Weighted cluster bounds for the Hubbard model on a two-dimensional net with four-rings, 12-rings and six sites per cell at n = 1

Spin-½ electrons move on an infinite two-dimensional lattice with sites A, B, C, D, E and F in each cell. Each cell's bonds, with the far end's cell offset in brackets, are of three types:
  α: A–B, A–B(1,0)
  β: B–E, A–F(0,1)
  γ: C–E, C–F, D–E, D–F
Coordination numbers are 3 for A, B, E and F, and 2 for C and D.

  H = −Σ_bonds t T_ij + Σ_sites (U/2) q_i²,

with T_ij = Σ_σ (c†_iσ c_jσ + h.c.) and q_i = n_i − 1. Here t = 1 and U = 4. There is n = 1 electron per site, and e is the ground-state energy per site. How well do clusters of 2 to 8 sites, and stars, bound e from below?

Bounds are rounded outwards (lower ones down, upper ones up), and levels are rounded down unless marked “about”. Unless stated otherwise, gaps and percentages come from the printed numbers.

Single bonds. Sharing each site's terms equally among its bonds writes H as a sum of two-site operators h.
  α, 2 per cell (1 = A, 2 = B): h = −T_12 + (2/3)(q_1² + q_2²). With N = 0 to 4 electrons the lowest levels are 4/3, −1/3, 2/3 − (2/3)√10 ≥ −1.4416, −1/3 and 4/3.
  β, 2 per cell (1 = B, 2 = E): the same h as α.
  γ, 4 per cell (1 = C, 2 = E): h = −T_12 + q_1² + (2/3) q_2². The levels are 5/3, 5/6 − (1/6)√37 ≥ −0.1805, −4/3, 5/6 − (1/6)√37 ≥ −0.1805 and 5/3.
The minima add, so e ≥ [2 × (−1.4416) + 2 × (−1.4416) + 4 × (−1.3334)]/6 = −1.8500.

Stars. Give each site its own terms and half of each of its bonds. Its neighbours then enter through a single orbital 2, with hopping ½√(Σt²).
  A and B: Σt² = 3 × 1², so h = −√0.75 T_12 + 2 q_1², with lowest levels 2, 1 − 0.5√7 ≥ −0.3229, −1, 1 − 0.5√7 ≥ −0.3229 and 2 for N = 0 to 4.
  C and D: Σt² = 2 × 1², so h = −√0.5 T_12 + 2 q_1², with lowest levels 2, 1 − 0.5√6 ≥ −0.2248, 1 − √3 ≥ −0.7321, 1 − 0.5√6 ≥ −0.2248 and 2 for N = 0 to 4.
  E and F: Σt² = 3 × 1², so h = −√0.75 T_12 + 2 q_1², with lowest levels 2, 1 − 0.5√7 ≥ −0.3229, −1, 1 − 0.5√7 ≥ −0.3229 and 2 for N = 0 to 4.
So e ≥ [2 × (−1.0000) + 2 × (−0.7321) + 2 × (−1.0000)]/6 = −0.9107.

Upper bounds come from trial states. Uncorrelated sites, filled at random so as to minimize just the on-site terms, have energy 0. A Hartree–Fock state in a doubled cell (local spins up to 0.41, hardly any net spin) gives e ≤ −0.5843. Separate strips holding 15/16 of the bonds, in matrix-product states of bond dimension 120, give e ≤ −0.6244. A gap is the distance from a lower bound to −0.6244, relative to the energy 0.6244 gained over the uncorrelated sites.

Anderson's clusters. Averaging a ground state over the lattice's symmetries keeps its energy and gives equivalent terms equal means. The equivalent sites are A ~ B, C ~ D and E ~ F. So if a cluster operator h has the same total coefficient, for each type of term, as one cell of H, then 6e = ⟨h⟩, which is at least the lowest level λ of h over all sectors of particle number and Sᶻ. Particle–hole symmetry makes a chemical potential unnecessary. A cluster's means refer to the lowest state of h, or to a mixture if there are several. Several clusters (I, II, …) may share h, and then their λ add. In equal sharing, each of them counts once for every symmetric copy that it has per cell. The table gives the lower bound on e when each total is shared equally, and when the shares are optimized. Sites are named by position, so B10 is site B of cell (1,0).
row | sites | shape | bonds | largest sector | equal weights | optimized | gap | seconds
(a) | A00 C01 F01; A00 B00 E00 | path; path | 1β 1γ; 1α 1β | 9 | −1.4766 | −1.3247 | 112% | <0.1
(b) | A00 B00 C00 E00 | path | 1α 1β 1γ | 36 | −1.3241 | −1.3204 | 111% | <0.1
(c) | A00 B00 C00 D00 E00 | tree | 1α 1β 2γ | 100 | −1.0280 | −1.0234 | 64% | <0.1
(d) | A00 B00 C00 D00 E00 F00 | 4-ring, two dangling sites | 1α 1β 4γ | 400 | −0.9322 | −0.8842 | 42% | 0.2
(e) | A00 B00 C01 D01 E01 F01 B10 | 4-ring, three dangling sites | 2α 1β 4γ | 1225 | −0.8507 | −0.7329 | 17% | 0.8
(f) | A00 B00 B01 C01 D01 E01 F01 B10 | 4-ring, four dangling sites | 2α 2β 4γ | 4900 | −0.8259 | −0.7254 | 16% | 4
Optimized, (e) with 7 sites beats every equal-weight row.

Number the sites as listed, from 1. Row (a) has bonds β 13, γ 23 in I and α 12, β 23 in II. Its optimized weights round to
  h on I = −1.31 T_13 − 4 T_23 − 0.03 q_1² + 4 q_2² + 4.01 q_3².
  h on II = −2 T_12 − 0.69 T_23 + 1.27 q_1² + 2.76 q_2² − 0.01 q_3².
With 0, 1, 2, … electrons the lowest levels are about 7.98, −0.13, −5.295, −5.296, −5.295, −0.13, 7.98 on I; 4.02, −0.21, −2.651, −2.653, −2.651, −0.21, 4.02 on II. The proved minima give e ≥ [−5.2958 − 2.6529]/6 ≥ −1.3248. A separate certificate, not shown, has less rounded coefficients, and its own minima over all particle numbers give −1.3247.

Row (c) has bonds α 12, β 25, γ 35 45. Its optimized weights round to
  h = −2 T_12 − 2 T_25 − 4(T_35 + T_45)/2 + 0.39 q_1² + 3.61 q_2² + 4(q_3² + q_4²)/2 + 4 q_5².
The levels are about 12.00, 4.98, −0.36, −3.16, −5.03, −6.140, −5.03, −3.16, −0.36, 4.98, 12.00. The proved minimum gives e ≥ −6.1401/6 ≥ −1.0234.

Row (d) has bonds α 12, β 25, γ 35 36 45 46. Its optimized weights round to
  h = −2 T_12 − 2 T_25 − 2.74(T_35 + T_45)/2 − 1.26(T_36 + T_46)/2 + 0.23 q_1² + 3.77 q_2² + 4(q_3² + q_4²)/2 + 4.29 q_5² − 0.29 q_6².
The levels are about 12.00, 5.23, 0.25, −2.29, −4.22, −5.305, −5.305, −5.305, −4.22, −2.29, 0.25, 5.23, 12.00. The proved minimum gives e ≥ −5.3050/6 ≥ −0.8842.

Row (f) has bonds α 12 18, β 17 36, γ 46 47 56 57. In its certificate, h is the sum over rows of the coefficient times the average of the operators.
operators | equal share | mean at equal shares (uncertified) | optimized coefficient, rounded
T_ij on β bonds, total −2:
  T_17 | 1/2 | 0.70 | −1.77
  T_36 | 1/2 | 1.41 | −0.23
T_ij on γ bonds, total −4:
  T_46, T_56 | 1/2 | 0.62 | −1.62
  T_47, T_57 | 1/2 | 0.90 | −2.38
q_i² on A and B, total 4:
  q_1² | 1/4 | 0.36 | 4.04
  q_2², q_8² | 1/2 | 0.20 | 0
  q_3² | 1/4 | 0.21 | −0.04
q_i² on E and F, total 4:
  q_6² | 1/2 | 0.26 | 0.88
  q_7² | 1/2 | 0.24 | 3.12
The terms that leave no choice add −2(T_12 + T_18)/2 + 4(q_4² + q_5²)/2.
The levels are about 12.00, 6.08, 1.63, −1.02, −2.84, −3.88, −4.354, −4.354, −4.354, −4.354, −4.354, −3.88, −2.84, −1.02, 1.63, 6.08, 12.00. The proved minimum gives e ≥ −4.3537/6 ≥ −0.7257. A separate certificate with less rounded coefficients gives −0.7254. Equal weights let ⟨T_36⟩ exceed ⟨T_17⟩ by 0.71, and the optimum brings both to about 0.89.

Reweighting (f) gains 0.1005, or 50% of its gap at equal weights. By the unrounded bounds of separate runs, reweighting only q_i² gives 37% of that gain and only T_ij gives 23%.

The gap 0.1010 of (f) splits among the terms of H by the difference of their uncertified means:
term | coefficient per site | mean in the bound | in the best trial state | part of the gap
T_ij on α bonds | −1/3 | 1.019 | 0.665 | 0.118
T_ij on β bonds | −1/3 | 0.886 | 0.853 | 0.011
T_ij on γ bonds | −2/3 | 0.792 | 0.769 | 0.015
q_i² on A and B | 2/3 | 0.257 | 0.219 | −0.025
q_i² on C and D | 2/3 | 0.163 | 0.151 | −0.008
q_i² on E and F | 2/3 | 0.236 | 0.221 | −0.010

Result: −0.7254 ≤ e ≤ −0.6244, a gap of 16%. The lower bound comes from the separate certificate for row (f). The best mean-field energy found, −0.5843, is too high by 0.0401 to 0.1411.